The spinless Salpeter equation for a particle of mass 2 in the log-cosh potential

In the continuum in three dimensions (ħ = c = 1), H = √(p² + 4) + V(r), with V = 0.5 ln(cosh(r)). Bound the lowest level E for ℓ = 0, 1 and 2. Gaps are relative to the kinetic energy, without the rest mass.

Bounds are rounded outwards (lower ones down, upper ones up). Gaps and other percentages come from the printed numbers.

Two local substitutes for the root give lower bounds. One is Herbst's inequality, which in the sector ℓ is |p| ≥ C/r with C = 2Γ(ℓ/2 + 1)²/Γ(ℓ/2 + ½)². It's applied after √(p² + 4) ≥ s|p| + 2√(1 − s²) for any s in [0, 1]. The other uses that the square root is operator monotone: for any φ(r), 4 + p² ≥ M = 4 + φ′ + (2ℓ + 2)φ/r − φ², so H ≥ V + √M if M ≥ 0. From above, the root lies below each tangent (4 + p² + μ²)/(2μ), which gives a Schrödinger operator, and Ritz's method can take it exactly in momentum space. All bounds are proved in interval arithmetic. Brackets show the gap to the best bound on the other side.

For ℓ = 0, where the kinetic energy is about 0.284 (uncertified):
- With C = 2/π and s = 0.36, V + 0.36C/r ≥ 0.4315, with its minimum at r ≈ 0.82, and the mass adds about 1.8659, so E ≥ 2.297 (111%).
- φ = 1.08r e^(−0.2r) gives M = 4 + 3.24e^(−0.2r) − 0.216r e^(−0.2r) − 1.1664r²e^(−0.4r) and E ≥ 2.599 (4.2%), tightest at r ≈ 1.3.
- φ = 1.155r e^(−0.2r) − 0.0915r/√(0.25 + r²) gives M = 4 + 3.465e^(−0.2r) − 0.231r e^(−0.2r) − 0.2745/√(0.25 + r²) − 1.334025r²e^(−0.4r) + 0.211365r²e^(−0.2r)/√(0.25 + r²) − 0.00837225r²/(0.25 + r²) + 0.0915r²/(0.25 + r²)^(3/2) and E ≥ 2.6086 (0.83%), tightest at r ≈ 0.35 and 1.4.
- The best φ solves a Klein–Gordon problem: a validated node count shows 4 + p² ≥ max(2.6094 − V, 0)², so E ≥ 2.6094 (0.54%).
- The nonrelativistic tangent μ = 2 adds 2 to the level of p²/4 + V, at most 0.64022, so E ≤ 2.6403 (11%).
- The tangent μ = 2.28 adds about 2.017193 to the level of p²/4.56 + V, at most 0.604409, so E ≤ 2.6217 (4.3%).
- The radial function e^(−1.2r) has ⟨V⟩ ≈ 0.34921 and ⟨p²⟩ = 1.44, so Jensen's inequality would put its kinetic term below 2.33239. Its momentum density, ∝ p²/(p² + 1.44)⁴, gives about 2.30101, so E ≤ 2.6503 (14%).
- Polynomials of 4, 6 and 8 terms times e^(−2.5r) give E ≤ 2.611289, 2.610949 and 2.610946 (3.2 s).
So 2.6094 ≤ E ≤ 2.610946, a gap of 0.54%. The last Ritz step gained 0.19% of that.

For ℓ = 1, where the kinetic energy is about 0.435 (uncertified):
- With C = π/2 and s = 0.51, V + 0.51C/r ≥ 0.9543, with its minimum at r ≈ 1.4, and the mass adds about 1.7203, so E ≥ 2.674 (65%).
- φ = 1.1r e^(−0.2r) gives M = 4 + 5.5e^(−0.2r) − 0.22r e^(−0.2r) − 1.21r²e^(−0.4r) and E ≥ 2.944 (2.7%), tightest at r ≈ 1.7.
- φ = 1.23r e^(−0.2r) − 0.207r e^(−0.5r) gives M = 4 + 6.15e^(−0.2r) − 0.246r e^(−0.2r) − 1.5129r²e^(−0.4r) − 1.035e^(−0.5r) + 0.1035r e^(−0.5r) + 0.50922r²e^(−0.7r) − 0.042849r²e^(−r) and E ≥ 2.9529 (0.68%), tightest at r ≈ 1.3 and 2.4.
- The best φ gives E ≥ 2.9542 (0.38%).
- The nonrelativistic tangent μ = 2 adds 2 to the level of p²/4 + V, at most 1.01167, so E ≤ 3.0117 (13%).
- The tangent μ = 2.43 adds about 2.03805 to the level of p²/4.86 + V, at most 0.93166, so E ≤ 2.9698 (3.6%).
- The radial function r e^(−1.5r) has ⟨V⟩ ≈ 0.522569 and ⟨p²⟩ = 2.25, so Jensen's inequality would put its kinetic term below 2.50000. Its momentum density, ∝ p⁴/(p² + 2.25)⁶, gives about 2.466233, so E ≤ 2.9889 (8.0%).
- Polynomials of 4, 6 and 8 terms times r e^(−3r) give E ≤ 2.955893, 2.955842 and 2.955841 (3.3 s).
So 2.9542 ≤ E ≤ 2.955841, a gap of 0.38%. The last Ritz step gained under 0.1% of that.

For ℓ = 2, where the kinetic energy is about 0.566 (uncertified):
- With C = 8/π and s = 0.59, V + 0.59C/r ≥ 1.4015, with its minimum at r ≈ 1.8, and the mass adds about 1.6148, so E ≥ 3.016 (44%).
- φ = 1.13r e^(−0.2r) gives M = 4 + 7.91e^(−0.2r) − 0.226r e^(−0.2r) − 1.2769r²e^(−0.4r) and E ≥ 3.251 (2.6%), tightest at r ≈ 2.1.
- φ = 0.85r e^(−0.2r) + 19.79r/(100 + r²) gives M = 4 + 5.95e^(−0.2r) − 0.17r e^(−0.2r) − 0.7225r²e^(−0.4r) + 138.53/(100 + r²) − 33.643r²e^(−0.2r)/(100 + r²) − 431.2241r²/(100 + r²)² and E ≥ 3.2632 (0.43%), tightest at r ≈ 1.5 and 2.8.
- The best φ gives E ≥ 3.2640 (0.29%).
- The nonrelativistic tangent μ = 2 adds 2 to the level of p²/4 + V, at most 1.35022, so E ≤ 3.3503 (15%).
- The tangent μ = 2.57 adds about 2.06321 to the level of p²/5.14 + V, at most 1.21811, so E ≤ 3.2814 (3.1%).
- The radial function r² e^(−1.7r) has ⟨V⟩ ≈ 0.70149 and ⟨p²⟩ = 2.89, so Jensen's inequality would put its kinetic term below 2.62489. Its momentum density, ∝ p⁶/(p² + 2.89)⁸, gives about 2.59153, so E ≤ 3.2931 (5.1%).
- Polynomials of 4, 6 and 8 terms times r² e^(−3r) give E ≤ 3.265742, 3.265649 and 3.265647 (3.5 s).
So 3.2640 ≤ E ≤ 3.265647, a gap of 0.29%. The last Ritz step gained 0.12% of that.

The step from ℓ = 0 to ℓ = 1 is therefore between 0.3432 and 0.3465.